Is there a gap in a chain of 3 species with biased exchange?

Each site of an infinite chain has the states |0⟩, |1⟩, |2⟩, and H = Σhᵢ, where hᵢ acts on 2 consecutive sites as P₁ + P₂ + P₃ + (1/2)P₄, with orthogonal projectors on
P₁: |01⟩ − 3|10⟩
P₂: |02⟩ − 2|20⟩
P₃: 2|12⟩ − 3|21⟩
P₄: the span of |11⟩, |22⟩
Bound Δ, the infimum of the positive spectrum over all finite defects and domain walls between zero-energy states.

All bounds are rounded outwards (lower ones down, upper ones up). The percentage after “at least” comes from the printed bounds, and is rounded down.

The moves conserve the counts N(1) and N(2). Up to period 3, the repeating pattern on which no term acts is 0.

Upper bounds. H maps a finite defect in such patterns only to other shapes and positions of it, and any positive level among these is at least Δ (z is the Bloch phase per step, tried at ±1). A search of hundreds of defects for low levels gave these examples:
- …000 1 000… only hops, in steps of 1. On it 10H = 10 − 3z − 3z⁻¹. At z = 1 this is 2/5.
- …000 2 000… only hops, in steps of 1. On it 5H = 5 − 2z − 2z⁻¹. At z = 1 this is 1/5.

On 3 sites, h₁+h₂ splits the strings on which it acts into connected classes:
001 010 100: [[1,−3,0], [−3,10,−3], [0,−3,9]]/10, eigenvalues 0, 7/10, 13/10
002 020 200: [[1,−2,0], [−2,5,−2], [0,−2,4]]/5, eigenvalues 0, 3/5, 7/5
011 101 110: [[6,−3,0], [−3,10,−3], [0,−3,14]]/10, characteristic polynomial (x − 1)(50x² − 100x + 33), eigenvalues (10 − √34)/10, 1, (10 + √34)/10
012 021 102 120 201 210: [[53,−60,−39,0,0,0], [−60,116,0,0,−52,0], [−39,0,143,−52,0,0], [0,0,−52,144,0,−60], [0,−52,0,0,117,−39], [0,0,0,−60,−39,207]]/130, characteristic polynomial x(x − 2)(650x² − 1300x + 553)², eigenvalues 0, 0.614 (×2), 1.39 (×2), 2
022 202 220: [[7,−4,0], [−4,10,−4], [0,−4,13]]/10, characteristic polynomial (x − 1)(100x² − 200x + 59), eigenvalues (10 − √41)/10, 1, (10 + √41)/10
111 (and 1 more with this spectrum): 1
112 121 211 (and 1 more with this spectrum): [[21,−12,0], [−12,26,−12], [0,−12,31]]/26, characteristic polynomial (x − 1)(676x² − 1352x + 363), eigenvalues (26 − √313)/26, 1, (26 + √313)/26

Lower bounds. Let εₘ be the least nonzero level of m consecutive terms with open ends. Terms more than 1 apart commute, so their products are ≥ 0, and ‖h‖ ≤ 1. Squaring the block and adding its translates, as Knabe did, then gives Δ ≥ (mεₘ − 1)/(m − 1). Gosset and Mozgunov's weights j(m + 1 − j) on the terms give (28/27)(ε₆ − 3/28) at m = 6. A semidefinite program also finds a γ for which H² − γH splits into positive m-term pieces and positive distant products, so Δ ≥ γ.
m | largest matrix | εₘ ≥ | in the class of | Knabe | Gosset–Mozgunov | unknowns in the program | γ | seconds
2 | 6 | 0.3195 | 112 | none | none | 5 | 0.125 | 0.05
3 | 12 | 0.2643 | 0122 | none | none | 47 | 0.199999 | 0.09
4 | 30 | 0.2393 | 00122 | none | 0.0467 | – | not run | 0.03
5 | 90 | 0.2263 | 000122 | 0.0328 | 0.0912 | – | not run | 0.06
6 | 210 | 0.2186 | 0000122 | 0.0623 | 0.115 | – | not run | 0.2

A short certificate, checked exactly, is M = (5/8){h₁,h₂} + (3/8){h₂,h₃} + {h₁,h₃} + ΣᵢΣ_P aᵢ(P) g(P) Pᵢ ≥ 0, where h = Σg(P) P:
projector | g | a₁, a₂, a₃ | g − Σa
P₁ | 1 | 1/3, 1/3, 2/15 | 1/5
P₂ | 1 | 1/4, 2/5, 3/20 | 1/5
P₃ | 1 | −1/3, 2/3, 7/15 | 1/5
P₄ | 1/2 | −1/3, 1/2, 2/15 | 1/5
The anticommutators have total weight 1 at each distance up to 2, as in H², and farther terms commute and have products ≥ 0. So the translates of M add up to at most H² − (1/5)H, and Δ ≥ 1/5. On the tightest classes of connected states on which a term acts, M is
0002 0020 0200 2000: [[3,−9,6,0], [−9,32,−33,10], [6,−33,57,−30], [0,10,−30,20]]/100, characteristic polynomial x²(400x² − 448x + 69), eigenvalues 0 (×2), 0.184, 0.936
the 12 strings connected to 0122: eigenvalues 0.00490, 0.0845, 0.191, 0.446, …

The certificate meets the last defect's level, so Δ = 1/5 exactly. The level ε₆ exceeds Δ by at least 9.3%.